Handy–Bessis bounds for the well x⁴ − x³ − 5x² + 10x

A particle on the whole line has H = p² + V, with V = x⁴ − x³ − 5x² + 10x and ħ = 2m = 1. Bound the lowest level, E₀.

Bounds, including derived ones, are rounded outwards (lower ones down, upper ones up). Widths come from the printed numbers.

The lowest state has no node, so μₜ = ∫xᵗψ dx are the moments of a positive measure. For a test function h, (H − E)h = R with
  R = −h″ + (x⁴ − x³ − 5x² + 10x − E)h.
At E = E₀, ∫Rψ dx = 0. Taking h = xᵗ gives
  μₜ₊₄ − μₜ₊₃ − 5μₜ₊₂ + 10μₜ₊₁ − Eμₜ − t(t − 1)μₜ₋₂ = 0
With μ₀ = 1, in terms of E, μ₁, μ₂ and μ₃,
  μ₄ = E − 10μ₁ + 5μ₂ + μ₃
  μ₅ = E − 10μ₁ + Eμ₁ − 5μ₂ + 6μ₃
  μ₆ = 2 + 6E − 60μ₁ + Eμ₁ + 20μ₂ + Eμ₂ + μ₃
  μ₇ = 2 + E − 4μ₁ + 6Eμ₁ − 55μ₂ + Eμ₂ + 21μ₃ + Eμ₃

Their Hankel matrix must be positive. For instance,
  μ₂μ₄ − μ₃² = Eμ₂ − 10μ₁μ₂ + 5μ₂² + μ₂μ₃ − μ₃² ≥ 0
Where that fails, some h has R > 0, which the integral above forbids at E₀. At E = −16.5,
  h = x⁴ + 6x³ + 11x² + 6x + 2
  h″ = 12x² + 36x + 22
  R = x⁸ + 5x⁷ − 25x⁵ + 17.5x⁴ + 177x³ + 219.5x² + 83x + 11
R is positive, with minimum 0.37 at x ≈ −1.70. As h > 0 too, the local energy E + R/h exceeds E, and E₀ > −16.5 (Barta).
At E = −10,
  h = x⁶ + 10x⁵ + 36x⁴ + 56x³ + 39x² + 20x + 8.4
  h″ = 30x⁴ + 200x³ + 432x² + 336x + 78
  R = x¹⁰ + 9x⁹ + 21x⁸ − 20x⁷ − 87x⁶ + 161x⁵ + 683.4x⁴ + 641.6x³ + 116x² − 52x + 6
R is positive, with minimum 0.78 at x ≈ −0.987. Here h changes sign at x ≈ −2.39 and −0.842. Kept only where h < 0, so that hR < 0, the test function is a trial state of energy below E, so E₀ < −10.
The table has the best bounds found as more moments are used, each with an exactly checked h. Diagonalization guides the search for E. The interval's width is relative to the first excitation energy, E₁ − E₀ ≈ 7.43.

moments up to | matrix size | E₀ | width | seconds
x⁴ | 3 | ≥ −18.3 | — | 0.02
x⁶ | 4 | ≥ −18.3 | — | 0.03
x⁸ | 5 | ≥ −15.9 | — | 0.04
x¹⁰ | 6 | [−15.7, −11.5] | 0.57 | 0.05
x¹² | 7 | [−15.0, −13.1] | 0.26 | 0.05
x¹⁴ | 8 | [−14.53, −13.5] | 0.14 | 0.06
x¹⁶ | 9 | [−14.51, −14.11] | 0.054 | 0.07
x²⁰ | 11 | [−14.292, −14.19] | 0.014 | 0.09
x²⁴ | 13 | [−14.257, −14.236] | 0.0028 | 0.1
x²⁸ | 15 | [−14.2524, −14.2485] | 5.2×10⁻⁴ | 0.2
x³² | 17 | [−14.25071, −14.24999] | 9.7×10⁻⁵ | 0.2
x⁴⁰ | 21 | [−14.250220, −14.250197] | 3.1×10⁻⁶ | 0.4

Any positive factor may multiply both the measure and the test function, which changes the recursion. With moments up to x¹⁶, and factors scaled to the diagonalized state's size:

factor | E₀ | width
exp(−0.04x²) | [−14.48, −14.12] | 0.048
exp(−0.1x²) | [−14.43, −14.11] | 0.043
exp(−0.2x²) | [−14.35, −14.11] | 0.032

With the factor exp(−0.2x²),
  R = −h″ + 0.8xh′ + (x⁴ − x³ − 5.16x² + 10x + 0.4 − E)h
  μₜ₊₄ − μₜ₊₃ − 5.16μₜ₊₂ + 10μₜ₊₁ + [0.4(2t + 1) − E]μₜ − t(t − 1)μₜ₋₂ = 0
At E = −15.2,
  h = x⁶ + 5x⁵ + 5x⁴ − 4x³ + 5x + 4.4
  h′ = 6x⁵ + 25x⁴ + 20x³ − 12x² + 5
  h″ = 30x⁴ + 100x³ + 60x² − 24x
  R = x¹⁰ + 4x⁹ − 5.16x⁸ − 24.8x⁷ + 48.6x⁶ + 173.64x⁵ + 23.4x⁴ − 202.2x³ − 32.704x² + 150x + 68.64
R is positive, with minimum 0.19 at x ≈ −1.63. Also h > 0, so E₀ > −15.2.
At E = −13.7,
  h = x⁸ + 9x⁷ + 30x⁶ + 46x⁵ + 37.5x⁴ + 26x³ + 16x² + 12x + 4
  h′ = 8x⁷ + 63x⁶ + 180x⁵ + 230x⁴ + 150x³ + 78x² + 32x + 12
  h″ = 56x⁶ + 378x⁵ + 900x⁴ + 920x³ + 450x² + 156x + 32
  R = x¹² + 8x¹¹ + 15.84x¹⁰ − 20.44x⁹ − 52.8x⁸ + 228.44x⁷ + 767.5x⁶ + 691.44x⁵ − 81.81x⁴ − 396.92x³ − 99.44x² + 62.8x + 24.4
R is positive, with minimum 0.27 at x ≈ −2.12. Here h changes sign at x ≈ −2.63 and −0.509, so E₀ < −13.7.

moments up to | E₀ with this factor | width | seconds
x⁴ | ≥ −18.3 | — | 0.02
x⁶ | [−17.5, 5.0] | 3.0 | 0.05
x⁸ | [−16.3, −6.0] | 1.4 | 0.05
x¹⁰ | [−15.0, −11.0] | 0.54 | 0.05
x¹² | [−15.0, −13.86] | 0.15 | 0.05
x¹⁴ | [−14.44, −13.89] | 0.074 | 0.06
x¹⁶ | [−14.35, −14.11] | 0.032 | 0.07
x²⁰ | [−14.264, −14.220] | 0.0059 | 0.1
x²⁴ | [−14.2552, −14.2475] | 0.0010 | 0.1
x²⁸ | [−14.2511, −14.24976] | 1.8×10⁻⁴ | 0.2
x³² | [−14.25028, −14.25007] | 2.8×10⁻⁵ | 0.3
x⁴⁰ | [−14.2502163, −14.2502115] | 6.5×10⁻⁷ | 0.4

Let E* be the lowest level for V = x⁴ − x³ − 2.5x² + 10x. With test functions exp(−0.2x²) h,
  R = −h″ + 0.8xh′ + (x⁴ − x³ − 2.66x² + 10x + 0.4 − E)h
  μₜ₊₄ − μₜ₊₃ − 2.66μₜ₊₂ + 10μₜ₊₁ + [0.4(2t + 1) − E]μₜ − t(t − 1)μₜ₋₂ = 0
  μ₄ = −0.4 + E − 10μ₁ + 2.66μ₂ + μ₃
  μ₅ = −0.4 + E − 11.2μ₁ + Eμ₁ − 7.34μ₂ + 3.66μ₃
  μ₆ = (1340 + 9150E − 94500μ₁ + 2500Eμ₁ − 5661μ₂ + 2500Eμ₂ − 9200μ₃)/2500
At E = −11,
  h = x⁴ + 8x³ + 18x² + 6x + 4
  h′ = 4x³ + 24x² + 36x + 6
  h″ = 12x² + 48x + 36
  R = x⁸ + 7x⁷ + 7.34x⁶ − 23.28x⁵ + 44.72x⁴ + 270.44x³ + 271.36x² + 65.2x + 9.6
R is positive, with minimum 1.3 at x ≈ −1.42. Also h > 0, so E* > −11.
At E = −5,
  h = x⁶ + 10x⁵ + 30x⁴ + 10x³ − 30x² + 25x + 6
  h′ = 6x⁵ + 50x⁴ + 120x³ + 30x² − 60x + 25
  h″ = 30x⁴ + 200x³ + 360x² + 60x − 60
  R = x¹⁰ + 9x⁹ + 17.34x⁸ − 36.6x⁷ − 9.6x⁶ + 422.4x⁵ + 388.8x⁴ − 494.5x³ − 335.96x² + 155x + 92.4
R is positive, with minimum 2.5 at x ≈ −0.554. Here h changes sign at x ≈ −2.20 and −0.194, so E* < −5.
Moments up to x⁴⁰ put E* in [−8.7447229, −8.7447211], and E* − E₀ in [5.5054886, 5.5054952].